Six strictly correlated electrons in a row of three Gaussian dots

On a continuous line, the density ρ is a sum of normalized peaks, with weights 2.9 for exp(−x²), 2.1 for exp(−0.5(x − 3)²) and 1 for exp(−2(x − 5)²). Pairs at distance d repel with w = 1/d. V is the least mean repulsion of any plan, a joint distribution of the six positions with density ρ.

Bounds on the repulsion are rounded outwards (lower ones down, upper ones up). Gaps come from the printed numbers.

Let N(x) be the mean number to the left of x. For falling, convex w, Seidl's plan is optimal (Colombo, De Pascale and Di Marino): draw t uniformly from (0, 1), and put the electrons where N(x) = t, t + 1, t + 2, t + 3, t + 4 and t + 5. It keeps the count in every interval as steady as whole numbers allow. Here the electrons' territories meet at x = −0.28, 0.34, 1.52, 3.06 and 4.48.

To bound its energy, cut t into K equal slices. Since w is convex, a pair's mean repulsion in a slice is at least w at its mean distance (Jensen), and at most the chord of w there, drawn across all distances that the positions' ranges allow (w at the least, if they are unbounded). For K = 5, with the chords from unrounded positions:
t | ranges of the positions | mean positions | repulsion ≥ | ≤
0 to 0.2 | −∞ to −1.05, −0.28 to −0.16, 0.34 to 0.49, 1.52 to 1.95, 3.06 to 3.30, 4.48 to 4.72 | −1.361, −0.218, 0.414, 1.741, 3.180, 4.602 | 7.84 | 8.73
0.2 to 0.4 | −1.05 to −0.77, −0.16 to −0.03, 0.49 to 0.65, 1.95 to 2.29, 3.30 to 3.56, 4.72 to 4.94 | −0.90, −0.09, 0.57, 2.13, 3.43, 4.83 | 8.18 | 8.46
0.4 to 0.6 | −0.77 to −0.58, −0.03 to 0.09, 0.65 to 0.85, 2.29 to 2.57, 3.56 to 3.86, 4.94 to 5.17 | −0.670, 0.029, 0.745, 2.433, 3.707, 5.054 | 8.21 | 8.48
0.6 to 0.8 | −0.58 to −0.42, 0.09 to 0.21, 0.85 to 1.12, 2.57 to 2.82, 3.86 to 4.18, 5.17 to 5.45 | −0.498, 0.151, 0.977, 2.696, 4.017, 5.300 | 8.04 | 8.32
0.8 to 1 | −0.42 to −0.28, 0.21 to 0.34, 1.12 to 1.52, 2.82 to 3.06, 4.18 to 4.48, 5.45 to ∞ | −0.35, 0.28, 1.31, 2.94, 4.33, 5.73 | 7.61 | 8.26

Averaging over the slices, with the last upper bound standing for V in gap/V:
K | V ≥ | V ≤ | gap/V | time
1 | 7.85 | no bound | – | 0.02 s
2 | 7.93 | 11.12 | 40% | 0.02 s
5 | 7.976 | 8.450 | 5.9% | 0.06 s
20 | 7.995 | 8.035 | 0.50% | 0.2 s
100 | 7.9970 | 8.0003 | 0.041% | 0.9 s
500 | 7.99722 | 7.99760 | 0.0048% | 5 s

The dual certificate is the Kantorovich potential u, whose slope at x is the leftward force from the other electrons when one is at x. With u(−∞) = 0, uncertified and from unrounded positions:
x | ρ | N(x) | the others | u′ | u
−1.5 | 0.17 | 0.049 | −0.3, 0.4, 1.6, 3.1, 4.5 | 1.10 | 2.07
−1 | 0.60 | 0.228 | −0.1, 0.5, 2.0, 3.3, 4.8 | 1.98 | 2.82
−0.5 | 1.3 | 0.696 | 0.1, 1.0, 2.7, 4.0, 5.3 | 3.02 | 4.09
0 | 1.6 | 1.453 | −0.7, 0.7, 2.4, 3.6, 5.0 | 0.39 | 5.17
0.5 | 1.3 | 2.218 | −1.0, −0.1, 2.0, 3.3, 4.7 | −2.21 | 4.59
1 | 0.72 | 2.720 | −0.5, 0.2, 2.7, 4.0, 5.3 | −1.39 | 3.65
1.5 | 0.44 | 2.991 | −0.3, 0.3, 3.0, 4.5, 6.2 | −0.48 | 3.20
2 | 0.54 | 3.226 | −1.0, −0.1, 0.5, 3.3, 4.8 | −0.09 | 3.04
2.5 | 0.74 | 3.547 | −0.6, 0.1, 0.8, 3.8, 5.1 | 0.15 | 3.07
3 | 0.84 | 3.950 | −0.3, 0.3, 1.4, 4.4, 5.8 | 0.005 | 3.13
3.5 | 0.75 | 4.353 | −0.8, −0.1, 0.6, 2.2, 4.9 | −0.34 | 3.00
4 | 0.62 | 4.690 | −0.5, 0.1, 1.0, 2.7, 5.3 | −0.19 | 2.85
4.5 | 0.76 | 5.018 | −1.8, −0.3, 0.4, 1.6, 3.1 | −0.74 | 2.75
5 | 0.91 | 5.452 | −0.7, 0.0, 0.7, 2.4, 3.6 | −0.81 | 2.36
5.5 | 0.52 | 5.828 | −0.4, 0.2, 1.2, 2.9, 4.2 | −0.88 | 1.93
6 | 0.12 | 5.974 | −0.3, 0.3, 1.5, 3.0, 4.4 | −0.63 | 1.55

Moving the peaks, with their shapes fixed (K = 200):
centres | V ≥ | V ≤
0, 1.5, 2.5 | 12.5313 | 12.5332
0, 2.25, 3.75 | 9.6808 | 9.6824
0, 4.5, 7.5 | 6.4279 | 6.4290
0, 6, 10 | 5.7343 | 5.7355